Two fermions and an impurity in a one-dimensional trap

Two identical fermions A of mass 6 and an atom B of mass 1 move on a continuous line, each in a harmonic trap with ħ = ω = 1. Pairs repel by gδ(x − x′), with g(AB) = 1. E is the second level of even parity of the internal motion, without the centre of mass's ½.

Bounds are rounded outwards (lower ones down, upper ones up). Gaps come from the printed numbers.

In mass-scaled coordinates this is a plane oscillator, where a pair of reduced mass μ makes a δ line of strength γ = g√μ: 1√(6/7) = 0.92582 for AB. Each ordering fills a wedge of angle φ, with cos²φ = 3 × (6/7)/6² = 1/14 (74.50°) for AAB and cos²φ = (6/7) × (6/7)/1² = 36/49 (31.00°) for ABA. Free levels are 3, 5, 5, 7, 7, 7, 9, 9, …, and hard cores on all three pairs give 3 + 180°/74.50° in AAB, so 5 ≤ E ≤ 5.417.

In the free states with (3, 1) and (1, 3) quanta along and across AA, √π V = 2 × 0.92582 × [[0.2333, −0.1220], [−0.1220, 0.3755]] ≈ [[0.432, −0.226], [−0.226, 0.695]], with eigenvalues 0.302 and 0.825, so first order estimates 5 + 0.302/√π = 5.170.

Weinstein weakens each line by letting it act on only n Hermite modes. With G their free resolvent, each negative eigenvalue of 1/γ + G(ε) is a level lifted above ε. One mode for each line lifts this level by less than 0.01.

Rayleigh–Ritz with polynomials in each wedge's polar coordinates gives upper bounds. Gaps are relative to the shift from 5, about 0.123.
n | trial functions | lower | upper | gap | time
1 | hard cores | 5.00 | 5.42 | 341% | 40 ms
2 | hard cores | 5.03 | 5.42 | 317% | 60 ms
4 | 36 | 5.12311 | 5.12324 | 0.11% | 60 ms
8 | 78 | 5.1231633 | 5.1231654 | 0.0017% | 0.10 s
16 | 170 | 5.12316510 | 5.12316524 | 0.00011% | 0.24 s
So 5.12316510 ≤ E ≤ 5.12316524.

The same methods enclose the other low levels of this symmetry.
level | free | bounds (lower at n = 8) | all cores hard
lowest | 3 | [3.141175, 3.141177] | 1 + 180°/74.50° ≈ 3.416 in AAB
third | 5 | [5.325009, 5.325010] | 1 + 360°/74.50° ≈ 5.832 in AAB
fourth | 7 | [7.111001, 7.111007] | 5 + 180°/74.50° ≈ 7.416 in AAB
fifth | 7 | [7.288757, 7.288759] | 3 + 360°/74.50° ≈ 7.832 in AAB
sixth | 7 | [7.442368, 7.442379] | 1 + 540°/74.50° ≈ 8.248 in AAB

Scaling all couplings:
g(AB) | lower at n = 16 | upper
0.1 | 5.0164348 | 5.0164349
0.5 | 5.0716527 | 5.0716528
2 | 5.1914530 | 5.1914537
10 | 5.3386495 | 5.3386578